Which solvable potential comes closest to a string-breaking potential for strangeonium?

In the continuum in three dimensions, H = −2∇² + V(r), in GeV and GeV⁻¹, for two quarks of mass 0.5, with V(r) = −0.5/r + 2(1 − e^(−0.1r)). With n radial nodes, bound the levels (n = 0, ℓ = 0), (n = 0, ℓ = 1), (n = 0, ℓ = 2) and (n = 1, ℓ = 1) by pointwise comparison with solvable potentials. Errors, in brackets, are relative to the binding energy below V(∞) = 2.

Bounds are rounded outwards (lower ones down, upper ones up). Errors and the gap come from the printed numbers.

Let U be V plus the centrifugal term. If U − W ≥ c everywhere, min–max puts each level above c plus W's level, and U − W ≤ c puts it below. Each c is proved in interval arithmetic, for rounded parameters. Only some of the forms tried are listed. On each side the last is the best, leaving aside any that barely improves on a simpler one. Errors are measured from the middle of the node count's interval.

For n = 0, ℓ = 0, U = −0.5/r + 2(1 − e^(−0.1r)), and a validated node count gives 0.6920 < E < 0.6921.
- The Coulomb form, W = 2[s(s − 1)/r² − b/r], has the level 2[−b²/(2n + 2s)²]. With s = 1 and b = 0.766: W = −1.532/r and U − W ≥ 0.854, tightest at r ≈ 2.6. Adding 2[−(0.766/2)²] ≈ −0.293 gives E ≥ 0.56 (10%).
- The Pöschl–Teller form, W = 2[α²s(s − 1)/sinh²(αr) − α²b(b + 1) sech²(αr)], has the level 2[−α²(b − s − 2n)²] if b > s + 2n. With α = 0.27, s = 0.84 and b = 2.24: W = −0.01959552/sinh²(0.27r) − 1.05815808 sech²(0.27r) and U − W ≥ 0.9363, tightest at r ≈ 0.99 and 4.4. Adding 2[−(0.27·1.4)²] ≈ −0.2858 gives E ≥ 0.650 (3.2%).
- From below, the search found no gain from moving s away from 1 in the Coulomb form.
- The oscillator form, W = 2[s(s − 1)/r² + b²r²], has the level 2[b(4n + 2s + 1)]. With s = 1 and b = 0.108: W = 0.023328r² and U − W ≤ 0.165, tightest at r ≈ 3.7. Adding 2[0.108·3] ≈ 0.648 gives E ≤ 0.82 (9.8%).
- Pöschl–Teller, with α = 0.14, s = 1 and b = 6.58: W = −1.95515488 sech²(0.14r) and U − W ≤ 2.0015, tightest at r ≈ 3.3 and ∞. Adding 2[−(0.14·5.58)²] ≈ −1.2205 gives E ≤ 0.781 (6.8%).
- The trigonometric Rosen–Morse form, W = 2[s(s − 1)α²/sin²(αr) − bα cot(αr)], has the level 2[−b²/(2n + 2s)² + α²(n + s)²] inside a wall at π/α. With α = 0.31, s = 1.21 and b = 0.76: W = 0.04883802/sin²(0.31r) − 0.4712 cot(0.31r) and U − W ≤ 0.6483, tightest at r ≈ 1.2 and 4.8. Adding 2[0.3751² − (0.76/2.42)²] ≈ 0.0841 gives E ≤ 0.733 (3.1%).
- From above, the search found no gain from moving s away from 1 in the oscillator form.
The gap is 6.3%. This is how far the two best curves lie from U:
r | 0.81 | 1.8 | 3.2 | 5.1 | 7.5
probability inside r | 2% | 16% | 50% | 85% | 98%
Pöschl–Teller, below | 0.0144 | 0.0350 | 0.0179 | 0.0086 | 0.1250
trigonometric Rosen–Morse, above | 0.0641 | 0.0159 | 0.0186 | 0.0010 | 0.1943

For n = 0, ℓ = 1, U = −0.5/r + 2(1 − e^(−0.1r)) + 4/r², and a validated node count gives 1.09083 < E < 1.09084.
- Coulomb, with s = 2 and b = 1.66: W = 4/r² − 3.32/r and U − W ≥ 1.3499, tightest at r ≈ 4.8. Adding 2[−(1.66/4)²] ≈ −0.3445 gives E ≥ 1.005 (9.4%).
- Pöschl–Teller, with α = 0.14, s = 1.76 and b = 4.88: W = 0.05243392/sinh²(0.14r) − 1.12482048 sech²(0.14r) and U − W ≥ 1.46337, tightest at r ≈ 3.0 and 7.4. Adding 2[−(0.14·3.12)²] ≈ −0.38159 gives E ≥ 1.0817 (1.0%).
- Kratzer, with s = 3.97 and b = 5.87: W = 23.5818/r² − 11.74/r and U − W ≤ 2.2556, tightest at r ≈ 4.6 and 27. Adding 2[−(5.87/7.94)²] ≈ −1.0931 gives E ≤ 1.163 (7.9%).
- Pöschl–Teller, with α = 0.1, s = 2 and b = 8.64: W = 0.04/sinh²(0.1r) − 1.665792 sech²(0.1r) and U − W ≤ 2.0173, tightest at r ≈ 5.8. Adding 2[−(0.1·6.64)²] ≈ −0.8818 gives E ≤ 1.136 (5.0%).
- Trigonometric Rosen–Morse, with α = 0.16, s = 2.51 and b = 1.94: W = 0.19405312/sin²(0.16r) − 0.6208 cot(0.16r) and U − W ≤ 1.0786, tightest at r ≈ 3.0 and 7.1. Adding 2[0.4016² − (1.94/5.02)²] ≈ 0.0239 gives E ≤ 1.103 (1.3%).

For n = 0, ℓ = 2, U = −0.5/r + 2(1 − e^(−0.1r)) + 12/r², and a validated node count gives 1.36078 < E < 1.36079.
- Coulomb, with s = 3 and b = 2.62: W = 12/r² − 5.24/r and U − W ≥ 1.6837, tightest at r ≈ 6.9. Adding 2[−(2.62/6)²] ≈ −0.3814 gives E ≥ 1.302 (9.2%).
- Pöschl–Teller, with α = 0.11, s = 2.68 and b = 6.28: W = 0.10895808/sinh²(0.11r) − 1.10638528 sech²(0.11r) and U − W ≥ 1.67, tightest at r ≈ 4.7 and 9.3. Adding 2[−(0.11·3.6)²] ≈ −0.31363 gives E ≥ 1.3563 (0.70%).
- Pöschl–Teller, with α = 0.09, s = 3 and b = 9.14: W = 0.0972/sinh²(0.09r) − 1.50140952 sech²(0.09r) and U − W ≤ 2.0002, tightest at r ≈ 7.4 and ∞. Adding 2[−(0.09·6.14)²] ≈ −0.6107 gives E ≤ 1.390 (4.6%).
- Kratzer, with s = 5.04 and b = 6.91: W = 40.7232/r² − 13.82/r and U − W ≤ 2.3255, tightest at r ≈ 6.4 and 22. Adding 2[−(6.91/10.08)²] ≈ −0.9399 gives E ≤ 1.386 (3.9%).
- Trigonometric Rosen–Morse, with α = 0.096, s = 3.86 and b = 3.49: W = 0.2034819072/sin²(0.096r) − 0.67008 cot(0.096r) and U − W ≤ 1.50022, tightest at r ≈ 4.9 and 9.7. Adding 2[0.37056² − (3.49/7.72)²] ≈ −0.13411 gives E ≤ 1.3662 (0.85%).

For n = 1, ℓ = 1, U = −0.5/r + 2(1 − e^(−0.1r)) + 4/r², and a validated node count gives 1.4759 < E < 1.4760.
- Coulomb, with s = 2 and b = 2.63: W = 4/r² − 5.26/r and U − W ≥ 1.6866, tightest at r ≈ 6.9. Adding 2[−(2.63/6)²] ≈ −0.3843 gives E ≥ 1.302 (33%).
- Pöschl–Teller, with α = 0.11, s = 1.7 and b = 6.8: W = 0.028798/sinh²(0.11r) − 1.283568 sech²(0.11r) and U − W ≥ 1.6933, tightest at r ≈ 2.9 and 12. Adding 2[−(0.11·3.1)²] ≈ −0.2326 gives E ≥ 1.460 (3.0%).
- Kratzer, with s = 4.27 and b = 6.39: W = 27.9258/r² − 12.78/r and U − W ≤ 2.2888, tightest at r ≈ 5.4 and 25. Adding 2[−(6.39/10.54)²] ≈ −0.7351 gives E ≤ 1.554 (15%).
- Pöschl–Teller, with α = 0.082, s = 2 and b = 9.79: W = 0.026896/sinh²(0.082r) − 1.4205673768 sech²(0.082r) and U − W ≤ 2, tightest at r ≈ 8.8 and ∞. Adding 2[−(0.082·5.79)²] ≈ −0.4508 gives E ≤ 1.550 (14%).
- Trigonometric Rosen–Morse, with α = 0.11, s = 2.74 and b = 2.67: W = 0.11537592/sin²(0.11r) − 0.5874 cot(0.11r) and U − W ≤ 1.4124, tightest at r ≈ 3.0 and 11. Adding 2[0.4114² − (2.67/7.48)²] ≈ 0.0837 gives E ≤ 1.497 (4.0%).

By these comparisons, the step from (n = 0, ℓ = 2) up to (n = 1, ℓ = 1) is between 0.093 and 0.141, which proves their order.